The equation of state of the depleted Kondo model on the honeycomb lattice

Spin-½ electrons move on an infinite two-dimensional lattice with sites A and B in each cell. Each site i of kind A also has a localized spin ½, labelled i′. Each cell's bonds, with the far end's cell offset in brackets, are A–B, B–A(1,0), B–A(0,1). Each site has three bonds.

  H = −Σ_bonds t T_ij + Σ_sites J_K S_i·S_i′,

with T_ij = Σ_σ (c†_iσ c_jσ + h.c.), n_i = n_i↑ + n_i↓ and S_i the spin at i. Here t = 1; J_K = 4 on A; J_K = 0 on B. Let e(n) be the ground-state energy per site at n electrons per site. What do bounds on it prove about the chemical potential, the charge gap at n = 1 and phase separation?

Bounds are rounded outwards (lower ones down, upper ones up), and the lines' intercepts down. Percentages come from the printed numbers.

Lower bounds come from Anderson's argument. In a symmetry-averaged state equivalent terms have equal means, so one cell of H − μ Σ n_i has the same mean as any cluster operator h with the same total coefficient for each type of term. That mean is at least the lowest level of h over all particle numbers. The coefficients are optimized on the sites A00 B00 A01, and then on A00 B00 A01 B01 A10, there with T_ij and S_i·S_j allowed on further pairs, in 1 s a point. Sites are named by position, so B10 is site B of cell (1,0). Upper bounds are from mean-field states or strips in matrix-product states of bond dimension up to 64. The gap between the two is given relative to the energy that the upper bound gains over uncorrelated sites, filled at random so as to minimize just the on-site terms.

At n = 1, with sites numbered from 1 as listed, the coefficients on three sites round to
  h = −3(T_12 + T_23)/2 + 4(S_1·S_1′ + S_3·S_3′)/2.
With 0, 1, 2, … electrons the lowest levels are about 0.00, −2.85, −4.97, −5.601, −4.97, −2.85, 0.00. The proved minimum gives e ≥ −5.6013/2 ≥ −2.801.

The table's other lower bounds, including all those on 5 sites, come from separate certificates that are not shown. Unless stated otherwise, what follows uses the better lower bound in each row. Each certificate holds at every density, as a line of slope μ below e(n).
n | lower bound, 3 sites | lower bound, 5 sites | upper bound | uncorrelated sites | gap | the better bound's line
1/4 | −1.152 | −1.073 | −0.973 | −0.750 | 45% | −0.169 − 3.617n
1/2 | −2.102 | −1.943 | −1.846 | −1.500 | 28% | −0.288 − 3.31n
3/4 | −2.586 | −2.280 | −1.934 | −1.500 | 80% | −1.76 − 0.694n
1 | −2.801 | −2.360 | −1.977 | −1.500 | 80% | −2.36
5/4 | −2.586 | −2.280 | −1.934 | −1.500 | 80% | −3.148 + 0.694n
3/2 | −2.102 | −1.943 | −1.846 | −1.500 | 28% | −6.908 + 3.31n
7/4 | −1.152 | −1.073 | −0.973 | −0.750 | 45% | −7.403 + 3.617n
Exactly, e(0) = 0 and e(2) = 0.

Since e is convex, its slopes on either side of n lie between those of any chords to a lower and a higher density. The best chords give:
  n = 1/4: μ ≥ (−1.073 − 0)/0.25 ≥ −4.30 and μ ≤ (−1.846 + 1.073)/0.25 ≤ −3.09
  n = 1/2: μ ≥ (−1.943 + 0.973)/0.25 ≥ −3.88 and μ ≤ (−1.977 + 1.943)/0.5 ≤ −0.06
  n = 3/4: μ ≥ (−2.280 + 1.846)/0.25 ≥ −1.74 and μ ≤ (−1.846 + 2.280)/0.75 ≤ 0.58
  n = 1: μ ≥ (−2.360 + 1.846)/0.5 ≥ −1.03 and μ ≤ (−1.846 + 2.360)/0.5 ≤ 1.03
  n = 5/4: μ ≥ (−2.280 + 1.846)/0.75 ≥ −0.58 and μ ≤ (−1.846 + 2.280)/0.25 ≤ 1.74
  n = 3/2: μ ≥ (−1.943 + 1.977)/0.5 ≥ 0.06 and μ ≤ (−0.973 + 1.943)/0.25 ≤ 3.88
  n = 7/4: μ ≥ (−1.073 + 1.846)/0.25 ≥ 3.09 and μ ≤ (0 + 1.073)/0.25 ≤ 4.30
The charge gap at n = 1, the jump of the slope, is at most 1.03 + 1.03 = 2.06. Chords cannot show that it is positive.

If two densities coexist, e is linear between them. That rules out these pairs, and any that enclose them:
  0 and 1/2: mixed with weights 1/2 and 1/2, they have energy at least −0.972, but e(1/4) ≤ −0.973;
  1/4 and 3/4: mixed with weights 1/2 and 1/2, they have energy at least −1.677, but e(1/2) ≤ −1.846;
  1/2 and 3/2: mixed with weights 1/2 and 1/2, they have energy at least −1.943, but e(1) ≤ −1.977;
  5/4 and 7/4: mixed with weights 1/2 and 1/2, they have energy at least −1.677, but e(3/2) ≤ −1.846;
  3/2 and 2: mixed with weights 1/2 and 1/2, they have energy at least −0.972, but e(7/4) ≤ −0.973.

At a given μ the density minimizes e − μn. A line a + sn and a trial value Φ of e − μn then require a + (s − μ)n ≤ Φ.
  At μ = −2 the state with n = 1/2 reaches −0.846, so n ≥ (−0.846 + 0.288)/(−3.31 + 2) ≥ 0.42 and n ≤ (−0.846 + 1.760)/(−0.694 + 2) ≤ 0.70.
  At μ = −0.5 the state with n = 1/2 reaches −1.596, so n ≥ (−1.596 + 0.288)/(−3.31 + 0.5) ≥ 0.46 and n ≤ (−1.596 + 3.148)/(0.694 + 0.5) ≤ 1.30.
  At μ = 0.5 the state with n = 3/2 reaches −2.596, so n ≥ (−2.596 + 1.760)/(−0.694 − 0.5) ≥ 0.70 and n ≤ (−2.596 + 6.908)/(3.31 − 0.5) ≤ 1.54.
  At μ = 2 the state with n = 3/2 reaches −4.846, so n ≥ (−4.846 + 3.148)/(0.694 − 2) ≥ 1.30 and n ≤ (−4.846 + 6.908)/(3.31 − 2) ≤ 1.58.